Order of two Bloch levels at Γ in a simple cubic lattice with space group Pm3̄n

A particle in the infinite continuum has H = −∇² + V, with

V = 0.8 C₁ − C₂ + 0.5 C₃
C₁ = cos(x + y) + cos(x − y) + cyclic
C₂ = cos 2x cos y − cos 2x cos z + cyclic
C₃ = cos(2x + 2y) + cos(2x − 2y) + cyclic

Lengths are in units of a/2π and energies of (2πħ/a)²/2m, for a cube of side a. Reciprocal vectors G = (h, j, l) have integer entries, and |G|² = h² + j² + l².

At Bloch vector k = (0, 0, 0), sector A is even under (x, y, z) → (x, y, −z), and odd under (−x, y, z) and (x + π, z + π, y + π). Sector B is even under (x, −y, z), and odd under (−y + π, −x + π, z + π) and (x + π, z + π, y + π). Bound their lowest levels, E_A and E_B, and Δ = E_B − E_A. “+ cyclic” adds the two images, under x → y → z → x, of all the terms before it in its sum.

Bounds are rounded outwards (lower ones down, upper ones up). Percentages, and bounds on Δ for this V, come from the printed numbers.

Term by term V ≥ −(0.8×6 + 1×6 + 0.5×6) = −13.8, and subdividing the cell proves V ≥ v = −6.61.

Sector A has symmetrized waves of kinetic energy 1, 2, 3, …, of which 18 are needed.

function | kinetic energy t | mean square
f₁ = sin x | 1 | 1/2
f₂ = sin x cos y − sin x cos z | 2 | 1/2
f₃ = sin x cos y cos z | 3 | 1/8
f₄ = sin 2x cos y + sin 2x cos z | 5 | 1/2
f₅ = sin x cos 2y + sin x cos 2z | 5 | 1/2
f₆ = sin x cos 2y cos z − sin x cos y cos 2z | 6 | 1/4
f₇ = sin 2x cos 2y − sin 2x cos 2z | 8 | 1/2
f₈ = sin 2x cos 2y cos z + sin 2x cos y cos 2z | 9 | 1/4
f₉ = sin x cos 2y cos 2z | 9 | 1/8
f₁₀ = sin 3x cos y − sin 3x cos z | 10 | 1/2
f₁₁ = sin x cos 3y − sin x cos 3z | 10 | 1/2
f₁₂ = sin 3x cos y cos z | 11 | 1/8
f₁₃ = sin 3x cos 2y + sin 3x cos 2z | 13 | 1/2
f₁₄ = sin 3x cos 2y cos z − sin 3x cos y cos 2z | 14 | 1/4
f₁₅ = sin 2x cos 3y cos z − sin 2x cos y cos 3z | 14 | 1/4
f₁₆ = sin x cos 3y cos 2z − sin x cos 2y cos 3z | 14 | 1/4
f₁₇ = sin 3x cos 3y cos z + sin 3x cos y cos 3z | 19 | 1/4
f₁₈ = sin x cos 3y cos 3z | 19 | 1/8

C₁f₁ = 2 f₃ + f₄
C₂f₁ = −(1/2) f₂ + f₆ − (1/2) f₇ + (1/2) f₁₀
C₃f₁ = −f₅ + 2 f₉ + f₁₃
Vf₁ = 0.5 f₂ + 1.6 f₃ + 0.8 f₄ − 0.5 f₅ − f₆ + 0.5 f₇ + f₉ − 0.5 f₁₀ + 0.5 f₁₃
C₁f₃ = (1/2) f₁ + (1/2) f₄ + (1/2) f₅ + (1/2) f₈ + (1/2) f₉
C₂f₃ = (1/2) f₂ − (1/2) f₆ − (1/4) f₁₀ + (1/4) f₁₁ + (1/4) f₁₄ − (1/4) f₁₅ + (1/4) f₁₆
C₃f₃ = −(1/2) f₃ + f₁₂ + (1/2) f₁₇ + (1/2) f₁₈
Vf₃ = 0.4 f₁ − 0.5 f₂ − 0.25 f₃ + 0.4 f₄ + 0.4 f₅ + 0.5 f₆ + 0.4 f₈ + 0.4 f₉ + 0.25 f₁₀ − 0.25 f₁₁ + 0.5 f₁₂ − 0.25 f₁₄ + 0.25 f₁₅ − 0.25 f₁₆ + 0.25 f₁₇ + 0.25 f₁₈

So f₁ has energy θ = 1, and squared couplings (after normalization) w₂ = 0.5² = 0.25, w₃ = 1.6²/4 = 0.64, w₄ = 0.8² = 0.64, w₅ = 0.5² = 0.25, w₆ = 1²/2 = 0.5, w₇ = 0.5² = 0.25, w₉ = 1²/4 = 0.25, w₁₀ = 0.5² = 0.25 and w₁₃ = 0.5² = 0.25. Orthogonal to f₁ and f₃, H ≥ t + v ≥ 2 − 6.61 = −4.61. So E = −4.84 is a lower bound if the Schur complement of H − E on f₁ and f₃ is nonnegative. Each other function lowers that by at most the product of its couplings over t + v − E, which leaves 1/2 × [[a, b], [b, c]], with
a = 5.84 − 0.25/0.23 − 0.89/3.23 − 0.5/4.23 − 0.25/6.23 − 0.25/7.23 − 0.25/8.23 − 0.25/11.23 ≥ 4.231
c = 1.8975 − 0.25/0.23 − 0.32/3.23 − 0.125/4.23 − 0.12/7.23 − 0.125/8.23 − 0.0625/9.23 − 0.09375/12.23 − 0.046875/17.23 ≥ 0.632
|b| = |0.4 + 0.25/0.23 − 0.12/3.23 + 0.25/4.23 − 0.1/7.23 + 0.125/8.23| ≤ 1.511
As a > 0 and ac ≥ b², E_A ≥ −4.84. From above, f₁ + u f₃ has energy (1 + 0.8 u + 0.6875 u²)/(1 + 0.25 u²), and u = −0.78 gives E_A ≤ 0.69.

Sector B starts at t = 1, 3, 5, …, of which nine are needed.

function | t | mean square
g₁ = cos x + cos y + cos z | 1 | 3/2
g₂ = cos x cos y cos z | 3 | 1/8
g₃ = cos 2x cos y + cos 2x cos z + cyclic | 5 | 3/2
g₄ = cos 2x cos 2y cos z + cyclic | 9 | 3/8
g₅ = cos 3x cos y − cos 3x cos z + cyclic | 10 | 3/2
g₆ = cos 3x cos y cos z + cyclic | 11 | 3/8
g₇ = cos 3x cos 2y + cos 3x cos 2z + cyclic | 13 | 3/2
g₈ = cos 3x cos 2y cos z − cos 3x cos y cos 2z + cyclic | 14 | 3/4
g₉ = cos 3x cos 3y cos z + cyclic | 19 | 3/8

C₁g₁ = 2 g₁ + 6 g₂ + g₃
C₂g₁ = (1/2) g₅
C₃g₁ = g₃ + 2 g₄ + g₇
Vg₁ = 1.6 g₁ + 4.8 g₂ + 1.3 g₃ + g₄ − 0.5 g₅ + 0.5 g₇
C₁g₂ = (1/2) g₁ + (1/2) g₃ + (1/2) g₄
C₂g₂ = −(1/4) g₅ + (1/4) g₈
C₃g₂ = (3/2) g₂ + g₆ + (1/2) g₉
Vg₂ = 0.4 g₁ + 0.75 g₂ + 0.4 g₃ + 0.4 g₄ + 0.25 g₅ + 0.5 g₆ − 0.25 g₈ + 0.25 g₉

Here θ = 1 + 1.6 = 2.6, and w₂ = 4.8²/12 = 1.92, w₃ = 1.3² = 1.69, w₄ = 1²/4 = 0.25, w₅ = 0.5² = 0.25 and w₇ = 0.5² = 0.25. Keeping g₁ and g₂, with E = −2.17 below 5 − 6.61:
a = 4.77 − 1.69/0.56 − 0.25/4.56 − 0.25/5.56 − 0.25/8.56 ≥ 1.623
c = 37/75 − 0.16/0.56 − 0.04/4.56 − 0.0625/5.56 − 0.0625/6.56 − 0.03125/9.56 − 0.015625/14.56 ≥ 0.173
|b| = |0.4 − 0.52/0.56 − 0.1/4.56 + 0.125/5.56| ≤ 0.529
As a > 0 and ac ≥ b², E_B ≥ −2.17. From above, g₁ + u g₂ has energy (2.6 + 0.8 u + 0.3125 u²)/(1 + (1/12) u²), and u = −2.3 gives E_B ≤ 1.68.

So far −2.86 ≤ Δ ≤ 6.52, which leaves the order open. Now let P project on a sector's n functions of least kinetic energy, listed above or not. Ritz's upper bound ignores the rest. Schur's lower bound keeps the couplings to them, but lowers V to −6.61 among them. Aronszajn's lowers W = V + 6.61 ≥ 0 to WP(PWP)⁻¹PW, and also bounds the second level, which Temple's inequality needs.

sector | n | Ritz (upper) | Schur | Aronszajn | Temple | (upper − best lower)/splitting | time
A | 1 | 1.00 | −4.67 | −4.62 | no bound | 242% | 4 ms
A | 3 | −0.09 | −2.53 | −2.12 | no bound | 88% | 4 ms
A | 7 | −0.58 | −1.09 | −1.00 | −2.58 | 18% | 4 ms
A | 16 | −0.799 | −0.876 | −0.869 | −1.204 | 3.0% | 5 ms
A | 37 | −0.8464 | −0.8493 | −0.8491 | −0.8792 | 0.12% | 8 ms
A | 83 | −0.848720 | −0.848733 | −0.848733 | −0.849002 | 0.00056% | 18 ms
B | 1 | 2.60 | −3.95 | −3.69 | no bound | 271% | 4 ms
B | 3 | 1.65 | 1.13 | 1.18 | −1.77 | 20% | 4 ms
B | 7 | 1.513 | 1.423 | 1.433 | 1.233 | 3.4% | 4 ms
B | 16 | 1.4724 | 1.4704 | 1.4704 | 1.4510 | 0.086% | 4 ms
B | 37 | 1.4707913 | 1.4707856 | 1.4707857 | 1.4706574 | 0.00024% | 6 ms

Hence 2.3195057 ≤ Δ ≤ 2.3195243, and A is lower. Among all the levels at this k (uncertified), E_A is shared by bands 4 to 6 and E_B is band 12.

First-order perturbation theory gives Δ = 1.6. Second order gives 1 − 0.25/1 − 0.64/2 − 0.89/4 − 0.5/5 − 0.25/7 − 0.25/8 − 0.25/9 − 0.25/12 ≈ −0.008 for A, which is provably too high, by about 36% of |Δ|. For B it gives 2.6 − 1.92/2 − 1.69/4 − 0.25/8 − 0.25/9 − 0.25/12 ≈ 1.138, which is provably too low, by about 14% of |Δ|.

With λV in place of V, the two unrounded second-order sums predict Δ ≈ 1.6 λ − 0.4543 λ².

λ | predicted | certified Δ
−1 | −2.05 | [−2.32, −2.31]
0.25 | 0.372 | [0.396, 0.397]
0.5 | 0.686 | [0.911, 0.912]
1 | 1.15 | [2.31, 2.32]
2 | 1.38 | [5.10, 5.11]
4 | −0.869 | [8.99, 9.00]